A one-dimensional complex ABC with contact forces

The real line holds one particle A of mass 3 and charge −1, one particle B of mass 1 and charge −1 and one particle C of mass 9 and charge 4. H = Σpᵢ²/2mᵢ + Σgᵢⱼδ(xᵢ − xⱼ) over three pairs (ħ = 1), with the charges' products g(AB) = 1, g(AC) = −4 and g(BC) = −4. Is ABC stable, and where is the bottom E of its spectrum?

Decimal bounds, including those on the margin of stability, are rounded outwards (lower ones down, upper ones up). Percentages come from the printed bounds.

A pair of reduced mass μ has the cusp exp(−κ|x|), with κ = −μg: κ(AB) = −1 × 3/4 = −3/4, κ(AC) = 4 × 9/4 = 9 and κ(BC) = 4 × 9/10 = 18/5. So AC is bound at −½ × 9 × 4 = −18 and BC is bound at −½ × 18/5 × 4 = −36/5.

Hall–Post: the internal kinetic energy is the sum of the pairs' relative ones with weights (mᵢ + mⱼ)/13, and each weight divides that pair's energy. Dropping the AB repulsion leaves E ≥ −18/(12/13) − (36/5)/(10/13) = −1443/50 = −28.8600.

Barta: E is at least the least Hψ/ψ of any positive ψ. The product ψ of the three cusps cancels every δ, and decays in each gap at the rate a = Σκ of the pairs spanning it. With vᵢ = −∂ᵢ ln ψ/mᵢ, the three orderings up to reflection have
ordering | a | v | Hψ/ψ = −Σ½mv² | probability
ABC | 33/4, 63/5 | −11/4, −87/20, 7/5 | −363/32 − 7569/800 − 441/50 = −237/8 | 19/158
ACB | 33/4, 57/20 | −11/4, 3/5, 57/20 | −363/32 − 81/50 − 3249/800 = −681/40 | 42/79
BAC | 57/20, 63/5 | −57/20, −13/4, 7/5 | −3249/800 − 507/32 − 441/50 = −1149/40 | 55/158
The least value, in ABC, proves E ≥ −237/8 = −29.6250. The probabilities go as 1/Πa, and averaging gives E ≤ −71457/3160 ≤ −22.6129.

The v need not be a gradient. Squaring ∂ᵢ + mᵢvᵢ proves E ≥ −max Σ½mv² whenever the separation speeds of two neighbours, before and after their exchange, add up to at least −2g: −2 for AB, 8 for AC and 8 for BC. The optimum rounds to this, with v reversed and negated in mirror images.
ordering | v | Σ½mv²
ABC | −2.33, −4.02, 1.23 | 23.0316
ACB | −3.17, 0.68, 3.43 | 23.0366
BAC | −2.59, −2.9, 1.25 | 23.0003
In ACB, for instance, AC has 3.85 + 4.15 = 8 with CAB and CB has 2.75 + 5.25 = 8 with ABC. Hence E ≥ −23.0366.

For an upper bound, let the rate in a gap depend freely on the two groups that it separates: a = 8.7 for A–BC, 3.1 for B–AC and 12.1 for C–AB.
ordering | probability | v | Σ½mv² | contacts Σga
ABC | 0.1297 | −2.9, −3.4, 121/90 | 26.53 | 8.7 − 48.4 = −39.7
ACB | 0.5063 | −2.9, 28/45, 3.1 | 19.16 | −34.8 − 12.4 = −47.2
BAC | 0.3640 | −3.1, −3, 121/90 | 26.44 | 3.1 − 48.4 = −45.3
The unrounded entries give E ≤ −22.7690, and sums of 3, 8 and 24 such functions give −22.8090, −22.8587 and −22.8707 (0.63 s).

Against E ≤ −22.8707, relative gaps are 26% for Hall–Post, 30% for Barta and 0.66% for the unrounded v, whose bound is −23.0216 (6 ms). Dropping the AB repulsion lowers that to −25.331. Uncertified, the optimum's multipliers (and the trial state) give probability 0.464 (0.489) to ACB, 0.392 (0.380) to BAC and 0.144 (0.131) to ABC, while ⟨δ⟩ is 2.02 (2.16) for AB, 8.83 (8.84) for AC and 3.18 (3.13) for BC.

Thresholds are −18 for B + AC, −36/5 for A + BC and 0 for C + AB. So ABC is stable, by at least 4.8707 and at most 5.0216, against B + AC.